Bounds on the lowest ²E₁′ and ⁴A₂′ levels of HeH₅⁴⁺ (centred pentagon, R = 2 bohr)

Three electrons move in the continuum around fixed nuclei: H(1), H(2), H(3), H(4) and H(5) go round a regular pentagon, at a distance R from He at its centre, where R = 2. In atomic units Ĥ = h₁ + h₂ + h₃ + 1/r₁₂ + 1/r₁₃ + 1/r₂₃, with h = −∇²/2 − 2/r_He − 1/r_H(1) − 1/r_H(2) − 1/r_H(3) − 1/r_H(4) − 1/r_H(5). Energies omit the nuclear repulsion, 5·2/2 + 5·1/2.351 + 5·1/3.804 ≈ 8.441. The point group is D5h, with He at (0, 0, 0) and H(1) at (2.00, 0, 0) and the others placed by symmetry. In each of the sectors ²E₁′ (transforming like x) and ⁴A₂′, the levels are E₀ ≤ E₁ ≤ …, with each multiplet counted once. Enclose E₀.

Bounds are rounded outwards (lower ones and ρ down, upper ones up). Percentage gaps come from the printed numbers.

The simplest bound unites the centres. With the hydrogen-like g_A = −∇²/2 − 7/r_A, h = (2/7)g_He + (1/7)g_H(1) + (1/7)g_H(2) + (1/7)g_H(3) + (1/7)g_H(4) + (1/7)g_H(5), so dropping the repulsion and filling each g's shells gives at least −55.125 for doublets (1s² 2s) and −36.75 for quartets (1s 2s 2p). The states of h below −1.25 are counted by the eigenvalues above 1 of its Birman–Schwinger kernel. Expanding that in 1710 Sturmians, with a bound on the rest, shows that eigenvalue number 24 is at most 0.961, so there are only 23: 4×a₁′ + 3×e₁′ + 3×a₂″ + 3×e₂′ + e₁″ + e₂″. Gaussian orbitals |i⟩ approximate those, and e₁″ + 2×a₁′ + e₁′ + e₂′ + a₂″ more allow for correlation. Bounds on their residuals prove h ≥ Σ eᵢ|i⟩⟨i| − 1.25(1 − P), where P projects on all 32. These are the main ones used below, with their radius about the centre of charge, their mean inverse distance from each kind of centre (which shows where they sit) and their e:

orbital | √⟨r²⟩ | ⟨1/r_He⟩ | ⟨1/r_H(1)⟩ | e
1a₁′ | 0.869 | 1.99 | 0.50 | −4.507
1e₁′ | 1.86 | 0.66 | 0.55 | −3.010
2a₁′ | 2.09 | 0.81 | 0.54 | −2.795
1a₂″ | 1.79 | 0.72 | 0.43 | −2.527
1e₂′ | 2.3 | 0.50 | 0.56 | −2.398
1e₁″ | 2.5 | 0.47 | 0.40 | −1.875
2e₁′ | 2.8 | 0.55 | 0.41 | −1.772
3e₁′ | 3.3 | 0.36 | 0.35 | −1.377

Without repulsion a configuration has its bare energy, the sum of its e. Bazley's projection restores part of the repulsion: by Cauchy–Schwarz, 1/r₁₂ is at least the operator that is (Q r₁₂ Q)⁻¹ on a set Q of orbital pairs and 0 elsewhere. One use of it is to split Ĥ into pairs, as half the sum of hᵢ + hⱼ + 2/rᵢⱼ. Each term is then above −6.492 (³E₁′) as a triplet and −7.139 (¹A₁′) as a singlet. That gives (3/4)(−6.492 − 7.139) ≥ −10.224 for doublets, which have on average 3/2 pairs of each kind, and (3/2)(−6.492) ≥ −9.738 for quartets, whose three pairs are all triplets. With the three projected repulsions kept together, a state with an electron outside P is only known to lie above the other two electrons' bound plus that electron's −1.25. That is a ceiling on the bounds, at −7.990 − 1.25 = −9.240 for doublets and −6.986 − 1.25 = −8.236 for quartets. With all pairs in Q, the sectors with the lowest bounds are:

sector | lowest configuration | bare | configurations | E₀ ≥
²E₁′ | (1a₁′)² 1e₁′ | −4.507 − 4.507 − 3.010 = −12.024 | 1150 | −9.958
²A₁′ | (1a₁′)² 2a₁′ | −4.507 − 4.507 − 2.795 = −11.809 | 664 | −9.765
²E₂′ | (1a₁′)² 1e₂′ | −4.507 − 4.507 − 2.398 = −11.412 | 1140 | −9.502
²A₂″ | (1a₁′)² 1a₂″ | −4.507 − 4.507 − 2.527 = −11.541 | 606 | −9.447
²E₁″ | (1a₁′)² 1e₁″ | −4.507 − 4.507 − 1.875 = −10.889 | 1036 | ceiling
⁴A₂′ | 1a₁′ (1e₁′)² | −4.507 − 3.010 − 3.010 = −10.527 | 260 | −9.066
⁴E₁′ | 1a₁′ 1e₁′ 2a₁′ | −4.507 − 3.010 − 2.795 = −10.312 | 508 | −8.939
⁴E₂′ | 1a₁′ 1e₁′ 1e₂′ | −4.507 − 3.010 − 2.398 = −9.915 | 502 | −8.619
⁴E₁″ | 1a₁′ 1e₁′ 1a₂″ | −4.507 − 3.010 − 2.527 = −10.044 | 487 | −8.555
⁴A₂″ | 1a₁′ 2a₁′ 1a₂″ | −4.507 − 2.795 − 2.527 = −9.829 | 255 | −8.397

The next bare energies in ²E₁′ are (1a₁′)² 2e₁′ at −10.786, (1a₁′)² 3e₁′ at −10.391 and 1a₁′ 1e₁′ 2a₁′ at −10.312. The next bare energies in ⁴A₂′ are 1a₁′ (1e₂′)² at −9.303, 1a₁′ 1e₁′ 2e₁′ at −9.289 and 1a₁′ 1e₁′ 3e₁′ at −8.894. With Q limited to pairs of the lowest orbitals (66 s in all), the ceiling and the first two levels' bounds are:

orbitals | ²E₁′ ceiling | E₀ ≥ | E₁ ≥ | ⁴A₂′ ceiling | E₀ ≥ | E₁ ≥
3 | −9.346 | −10.092 | −9.869 | −8.553 | −9.305 | −9.146
4 | −9.307 | −10.063 | −9.830 | −8.285 | −9.305 | −9.134
5 | −9.304 | −10.059 | −9.827 | −8.267 | −9.305 | −9.134
9 | −9.303 | −10.047 | −9.826 | −8.264 | −9.116 | −8.787
14 | −9.292 | −10.018 | −9.420 | −8.247 | −9.086 | −8.375
23 | −9.282 | −10.008 | ceiling | −8.245 | −9.082 | ceiling
28 | −9.266 | −9.983 | ceiling | −8.239 | −9.071 | ceiling
32 | −9.240 | −9.958 | ceiling | −8.236 | −9.066 | ceiling

For a normalized ψ of K symmetrized correlated Gaussians, λ = ⟨Ĥ⟩ is an upper bound and r = (Ĥ − λ)ψ is the residual. If λ < ρ ≤ E₁, then (Ĥ − E₀)(Ĥ − ρ) ≥ 0, which gives Temple's E₀ ≥ λ − ‖r‖²/(ρ − λ). Even with half its kinetic energy, h is certified to stay above −7.6. So with T the electrons' kinetic energy and any s > 0, Ĥ + c ≥ (T + s)/2 for c = 22.8 + s/2. Dividing the product by Ĥ + c discounts the residual's short wavelengths, and gives the weighted bound E₀ ≥ λ − μ(ρ + c)/(ρ − λ) for a certified μ ≥ 2⟨r|(T + s)⁻¹|r⟩. Both norms are rounded up far enough to cover the rounding of λ.

²E₁′ has ρ = −9.24, s = 5 and c = 25.3:

K | λ | ‖r‖² | μ | Temple's bound | weighted bound | seconds
1 | −9.451 | 7.61 | 0.524 | −45.6 | −49.335 | 0.2
2 | −9.697 | 6.90 | 0.220 | −24.8 | −17.429 | 0.5
4 | −9.791 | 5.03 | 0.109 | −18.92 | −12.969 | 1.2
8 | −9.832 | 3.96 | 0.0608 | −16.53 | −11.482 | 3.2
16 | −9.859 | 2.63 | 0.0249 | −14.11 | −10.506 | 12
32 | −9.869 | 1.62 | 0.00891 | −12.45 | −10.097 | 40
64 | −9.8735 | 0.905 | 0.00267 | −11.31 | −9.9412 | 170

In the last row ρ − λ = 0.6335, so the weighted bound subtracts 0.00267·16.06/0.6335 ≤ 0.0677.

⁴A₂′ has ρ = −8.236, s = 5 and c = 25.3:

K | λ | ‖r‖² | μ | Temple's bound | weighted bound | seconds
1 | −8.695 | 4.49 | 0.377 | −18.48 | −22.711 | 0.4
2 | −8.910 | 4.82 | 0.180 | −16.07 | −13.468 | 0.7
4 | −8.994 | 3.63 | 0.0688 | −13.79 | −10.543 | 1.8
8 | −9.025 | 2.49 | 0.0272 | −12.19 | −9.614 | 4.5
16 | −9.037 | 1.62 | 0.00997 | −11.06 | −9.250 | 11
32 | −9.0422 | 0.843 | 0.00290 | −10.09 | −9.1036 | 40
64 | −9.0433 | 0.482 | 0.000717 | −9.641 | −9.0585 | 170

In the last row ρ − λ = 0.8073, so the weighted bound subtracts 0.000717·17.064/0.8073 ≤ 0.0152.

Here are the lower bounds together. In brackets is each one's gap to the best upper bound, relative to the ionization energy (the ion's ground energy, from a separate trial function, less this level's upper bound: −7.919 + 9.873 = 1.954 for ²E₁′) and the mean electron repulsion (1.384 for ⁴A₂′).

method | ²E₁′ | ⁴A₂′
united centres | −55.125 (2316%) | −36.75 (2002%)
bare | −12.024 (110%) | −10.527 (107%)
pairs | −10.224 (18%) | −9.738 (50%)
Bazley, 32 orbitals | −9.958 (4.3%) | −9.066 (1.6%)
Temple | −11.31 (74%) | −9.641 (43%)
weighted | −9.9412 (3.5%) | −9.0585 (1.1%)
E₀ ∈ | [−9.9412, −9.8735] | [−9.0585, −9.0433]

⁴A₂′ − ²E₁′ is in [0.8150, 0.8979], and the first row whose bound on ⁴A₂′ proves that order is "pairs". Adding at least 8.440 for the centres puts ²E₁′ above −1.502, at least 1.845 above separated ground-state He + H + H⁺ + H⁺ + H⁺ + H⁺ (at most −(2 − 5/16)² − 1/2 ≤ −3.347, by a screened 1s² trial function). Adding at least 8.440 for the centres puts ⁴A₂′ above −0.619, at least 2.381 above separated ground-state He⁺ + H + H + H⁺ + H⁺ + H⁺ (−2 − 1/2 − 1/2 = −3). The lowest doublet is ²E₁′, as the same methods give ²A₁′ ≥ −9.765, ²E₂′ ≥ −9.502, ²A₂″ ≥ −9.447 and at least −9.240 in every other sector. The lowest quartet is ⁴A₂′, as the same methods give ⁴E₁′ ≥ −8.939, ⁴E₂′ ≥ −8.619, ⁴E₁″ ≥ −8.555 and at least −8.397 in every other sector. The last trial functions have these means, which are not bounds (Σ runs over the electrons or their pairs, and equivalent centres are averaged):

state | kinetic energy | r₁₂ | Σ1/rᵢⱼ | Σ1/r_He | Σ1/r_H(1)
²E₁′ | 3.644 | 2.09 | 1.879 | 3.823 | 1.550
⁴A₂′ | 3.495 | 2.49 | 1.384 | 3.004 | 1.583